Building a superpotential for an algebraic well in two dimensions, one function at a time

In the continuum in two dimensions, H = −∇² + V(r) (ħ = 1, mass ½), with V(r) = −400/(1 + r)⁴. Bound the lowest level E with m = 0 and with |m| = 2 by factorizing H. Errors are relative to the binding energy.

Bounds are rounded outwards (lower ones down, upper ones up). Errors come from the printed numbers, unless stated otherwise.

For m = 0 and any φ(r), let A = d/dr − 1/(2r) + φ. On reduced radial functions H = A†A + L, where L = V + φ′ + φ/r − φ², so E ≥ inf L (Barta), as A†A ≥ 0. If the solution of Au = 0 has a finite norm and energy, it gives the upper bound ⟨L⟩. Maximizing inf L is a convex problem. Of 27 candidate terms, each step adds the one that does best and can be rounded and proved in interval arithmetic, with near ties going to the shorter formula. A few of the others, picked by rank, are compared with it, using unrounded and uncertified optima. The tables give each step's bounds, L at a few radii, and the time to round and prove the lower bound. Errors are measured from the middle of the node count's interval.

1. Alone, r e^(−5r) leaves an error of 5.6%. Using r/√(0.01 + r²) instead would make it about the same, and using r/(0.04 + r²) instead would make it 1.7 times as large. With φ = 95r e^(−5r), L = −400/(1 + r)⁴ + 190e^(−5r) − 475r e^(−5r) − 9025r²e^(−10r) ≥ −221, tightest at r ≈ 0.11.
2. Adding r/√(0.25 + r²) removes 59% of the error. That gain would be 92% as large with r e^(−2r), under 1% with 1/√r and under 1% with a constant. With φ = 76r e^(−5r) + 8.5r/√(0.25 + r²), L = 17/√(0.25 + r²) − 72.25r²/(0.25 + r²) − 8.5r²/(0.25 + r²)^(3/2) − 400/(1 + r)⁴ + 152e^(−5r) − 380r e^(−5r) − 1292r²e^(−5r)/√(0.25 + r²) − 5776r²e^(−10r) ≥ −214, tightest at r ≈ 0 and 0.16. Here u = √r exp(−8.5√(0.25 + r²) + 3.04e^(−5r) + 15.2r e^(−5r)).
3. Adding r/√(0.04 + r²) removes 91% of the error. That gain would be 97% as large with r/(0.04 + r²), 77% with 1/(0.5 + r) and under 1% with 1/r. With φ = 94.3r e^(−5r) + 23.8r/√(0.25 + r²) − 9.34r/√(0.04 + r²), φ′ = 94.3(1 − 5r)e^(−5r) + 47.6/(1 + 4r²)^(3/2) − 46.7/(1 + 25r²)^(3/2) and L ≥ −209.65, tightest at r ≈ 0.11 and 0.23.
4. Adding r e^(−50r) removes 63% of the error. That gain would be 98% as large with r/(0.0004 + r²). With φ = 88r e^(−5r) + 21.9r/√(0.25 + r²) − 7.733r/√(0.04 + r²) + 2.6r e^(−50r), φ′ = 88(1 − 5r)e^(−5r) + 43.8/(1 + 4r²)^(3/2) − 38.665/(1 + 25r²)^(3/2) + (2.6 − 130r)e^(−50r) and L ≥ −209.37, tightest at r ≈ 0.025, 0.081 and 0.21.

A validated node count gives −209.20576 < E < −209.20575.
step | lower | error | upper | error | L(0.009) | L(0.053) | L(0.11) | L(0.2) | L(0.4) | time
1 | −221 | 5.6% | u ∉ L² | – | −209 | −214 | −220 | −207 | −131 | 20 ms
2 | −214 | 2.3% | −208.91 | 0.14% | −210.5 | −206.5 | −211.7 | −212.1 | −171.6 | 80 ms
3 | −209.65 | 0.21% | −209.2032 | 0.0012% | −208.39 | −208.61 | −209.63 | −209.59 | −204.34 | 0.2 s
4 | −209.37 | 0.079% | −209.2015 | 0.0020% | −209.15 | −209.33 | −209.32 | −209.36 | −202.71 | 0.2 s

Refitting without one term multiplies the final unrounded error by 41 (r e^(−5r)), 23 (r/√(0.25 + r²)), 11 (r/√(0.04 + r²)) and 2.7 (r e^(−50r)).

For |m| = 2, L = V + φ′ + 5φ/r − φ².

1. Alone, r/√(0.01 + r²) leaves an error of 10%. Using a constant instead would make it 1.4 times as large, and using 1/(1 + r) instead would make it 2.4 times as large. With φ = 8r/√(0.01 + r²), L = 48/√(0.01 + r²) − 64r²/(0.01 + r²) − 8r²/(0.01 + r²)^(3/2) − 400/(1 + r)⁴ ≥ −68.7, tightest at r ≈ 0.31. Here u = r^(5/2) exp(−8√(0.01 + r²)).
2. Adding r e^(−r²) removes 82% of the error. That gain would be 88% as large with r e^(−r). With φ = 5.3r/√(0.01 + r²) + 8.57r e^(−r²), L = 31.8/√(0.01 + r²) − 28.09r²/(0.01 + r²) − 5.3r²/(0.01 + r²)^(3/2) − 400/(1 + r)⁴ + 51.42e^(−r²) − 17.14r²e^(−r²) − 90.842r²e^(−r²)/√(0.01 + r²) − 73.4449r²e^(−2r²) ≥ −63.6, tightest at r ≈ 0.27 and 0.67. Here u = r^(5/2) exp(4.285e^(−r²) − 5.3√(0.01 + r²)).
3. Adding r e^(−5r) removes 63% of the error. That gain would be 97% as large with r e^(−25r²). With φ = 1.5r/√(0.01 + r²) + 15.05r e^(−r²) + 26.2r e^(−5r), φ′ = 15/(1 + 100r²)^(3/2) + 15.05(1 − 2r²)e^(−r²) + 131(0.2 − r)e^(−5r) and L ≥ −62.88, tightest at r ≈ 0.28 and 0.52.

A validated node count gives −62.4567 < E < −62.4566.
step | lower | error | upper | error | L(0.1) | L(0.24) | L(0.36) | L(0.52) | L(0.8) | time
1 | −68.7 | 10% | −61.98 | 0.76% | 5.9 | −65.3 | −67.7 | −60.6 | −51.4 | 40 ms
2 | −63.6 | 1.8% | −62.428 | 0.046% | −37.5 | −63.3 | −62.9 | −62.9 | −62.6 | 80 ms
3 | −62.88 | 0.68% | −62.409 | 0.076% | −55.50 | −62.74 | −62.75 | −62.88 | −57.94 | 0.2 s

At step 2 the dual optimum (uncertified), the lowest-energy distribution that these terms can't rule out, puts probabilities 0.70 and 0.30 at r ≈ 0.271 and 0.667. Its ⟨r⟩ ≈ 0.390 and ⟨V⟩ ≈ −123 compare with the true 0.379 and −121.

These factorizations alone put the excitation energy between 146.32 and 146.95.